Solvable potentials from below for a linear-plus-quadratic potential in three dimensions

(a) A particle in three dimensions has H = −∇² + V with V = r² + 2r (ħ²/2m = 1). E₀ < E₁ < … are its levels with angular momentum ℓ = 2. Bound the first levels from below, each by its own solvable potential, and enclose the spacing E₁ − E₀.
(b) As in (a), with ℓ = 3.

Bounds are rounded outwards (lower ones down, upper ones up). Percentages and bounds on E₁ − E₀ come from the rounded numbers as printed.

(a) Writing ψ = r²Yf(r), with Y a spherical harmonic, makes f a radial function in 7 dimensions, with ∇²f = f″ + 6f′/r and weight r⁶.

By the min–max principle, V ≥ V₀ + C everywhere puts each level at least C above the matching level of V₀. The best V₀ can differ for each n.

Level n = 0. The isotonic potential V₀ = r² − 9/(4r²) has levels eₙ = 4n + 6. Since
  r²(V − V₀ − 47/12) = 2r³ − 47r²/12 + 9/4 = (r − 4/3)²(2r + 35/36) + (4/9)(r − 13/12)² ≥ 0
min–max gives E₀ ≥ 6 + 47/12 = 119/12.

Level n = 1. The isotonic potential V₀ = r² − 4/r² has levels eₙ = 4n + 5. Since
  r²(V − V₀ − 19/4) = 2r³ − 19r²/4 + 4 = (r − 19/12)²(2r + 19/12) + 53/1728 ≥ 0
min–max gives E₁ ≥ 9 + 19/4 = 55/4.

Level n = 2. With the same comparison to V₀ = r² − 4/r², min–max gives E₂ ≥ 13 + 19/4 = 71/4.

Upper bounds. The eigenvalues of H on any two-dimensional subspace, its Ritz values, lie above E₀ and E₁ in turn. Take φ = r³ e^(−4r) and the orthogonal χ = (r − 13/8)φ. Matrix elements are taken as (g, Hh) = ∫(g′h′ + Vgh). Averaging over the normalized φ², ⟨rⁿ⁺¹⟩/⟨rⁿ⟩ = (n + 13)/8, so ⟨1/r²⟩ = 16/33, ⟨1/r⟩ = 2/3, ⟨r⟩ = 13/8, ⟨r²⟩ = 91/32, ⟨r³⟩ = 1365/256 and ⟨r⁴⟩ = 1365/128. Then
  (φ, Hφ) = ⟨r² + 2r + 16 − 24/r + 9/r²⟩ = 91/32 + 13/4 + 16 − 16 + 48/11 = 3681/352
  (φ, Hχ) = ⟨r³ + 3r²/8 + 51r/4 − 54 + 51/r − 117/(8r²)⟩ = 1365/256 + 273/256 + 663/32 − 54 + 34 − 78/11 = 37/1408
  (χ, Hχ) = ⟨r⁴ − 5r³/4 + 777r²/64 − 2519r/32 + 597/4 − 819/(8r) + 1521/(64r²)⟩ = 1365/128 − 6825/1024 + 70707/2048 − 32747/256 + 597/4 − 273/4 + 507/44 = 70483/22528
  ‖χ‖² = ⟨r² − 13r/4 + 169/64⟩ = 91/32 − 169/32 + 169/64 = 13/64
The Ritz values solve (E − 3681/352)(E − 70483/4576) = 1369/402688, so E₀ ≤ 1849/143 − √((11315/4576)² + 1369/402688) < 10.46 and E₁ ≤ 1849/143 + √((11315/4576)² + 1369/402688) < 15.41.

So 9.91 ≤ E₀ ≤ 10.46 and 13.75 ≤ E₁ ≤ 15.41, which gives 3.29 ≤ E₁ − E₀ ≤ 5.50. Numerically (not certified) the levels are 10.402, 15.186 and 19.857, so the lower bounds 9.91, 13.75 and 17.75 miss by 10%, 30% and 44% of the first spacing.

(b) Writing ψ = r³Yf(r), with Y a spherical harmonic, makes f a radial function in 9 dimensions, with ∇²f = f″ + 8f′/r and weight r⁸.

Level n = 0. The isotonic potential V₀ = r² − 38/(9r²) has levels eₙ = 4n + 23/3. Since
  r²(V − V₀ − 29/6) = 2r³ − 29r²/6 + 38/9 = 2r(r − 5/3)² + (11/6)(r − 50/33)² + 4/297 ≥ 0
min–max gives E₀ ≥ 23/3 + 29/6 = 25/2.

Level n = 1. The isotonic potential V₀ = r² − 6/r² has levels eₙ = 4n + 7. Since
  r²(V − V₀ − 27/5) = 2r³ − 27r²/5 + 6 = (r − 9/5)²(2r + 9/5) + 21/125 ≥ 0
min–max gives E₁ ≥ 11 + 27/5 = 82/5.

Level n = 2. With the same comparison to V₀ = r² − 6/r², min–max gives E₂ ≥ 15 + 27/5 = 102/5.

Upper bounds. Take φ = r⁴ e^(−9r/2) and the orthogonal χ = (r − 17/9)φ. Averaging over the normalized φ², ⟨rⁿ⁺¹⟩/⟨rⁿ⟩ = (n + 17)/9, so ⟨1/r²⟩ = 27/80, ⟨1/r⟩ = 9/16, ⟨r⟩ = 17/9, ⟨r²⟩ = 34/9, ⟨r³⟩ = 646/81 and ⟨r⁴⟩ = 12920/729. Then
  (φ, Hφ) = ⟨r² + 2r + 81/4 − 36/r + 16/r²⟩ = 34/9 + 34/9 + 81/4 − 81/4 + 27/5 = 583/45
  (φ, Hχ) = ⟨r³ + r²/9 + 593r/36 − 315/4 + 88/r − 272/(9r²)⟩ = 646/81 + 34/81 + 10081/324 − 315/4 + 99/2 − 51/5 = 8/135
  (χ, Hχ) = ⟨r⁴ − 16r³/9 + 5269r²/324 − 18527r/162 + 1001/4 − 204/r + 4624/(81r²)⟩ = 12920/729 − 10336/729 + 89573/1458 − 314959/1458 + 1001/4 − 459/4 + 289/15 = 9053/2430
  ‖χ‖² = ⟨r² − 34r/9 + 289/81⟩ = 34/9 − 578/81 + 289/81 = 17/81
The Ritz values solve (E − 583/45)(E − 9053/510) = 64/3825, so E₀ ≤ 46981/3060 − √((7337/3060)² + 64/3825) < 12.96 and E₁ ≤ 46981/3060 + √((7337/3060)² + 64/3825) < 17.76.

So 12.50 ≤ E₀ ≤ 12.96 and 16.40 ≤ E₁ ≤ 17.76, which gives 3.44 ≤ E₁ − E₀ ≤ 5.26. Numerically (not certified) the levels are 12.912, 17.609 and 22.224, so the lower bounds 12.50, 16.40 and 20.40 miss by 8.8%, 26% and 39% of the first spacing.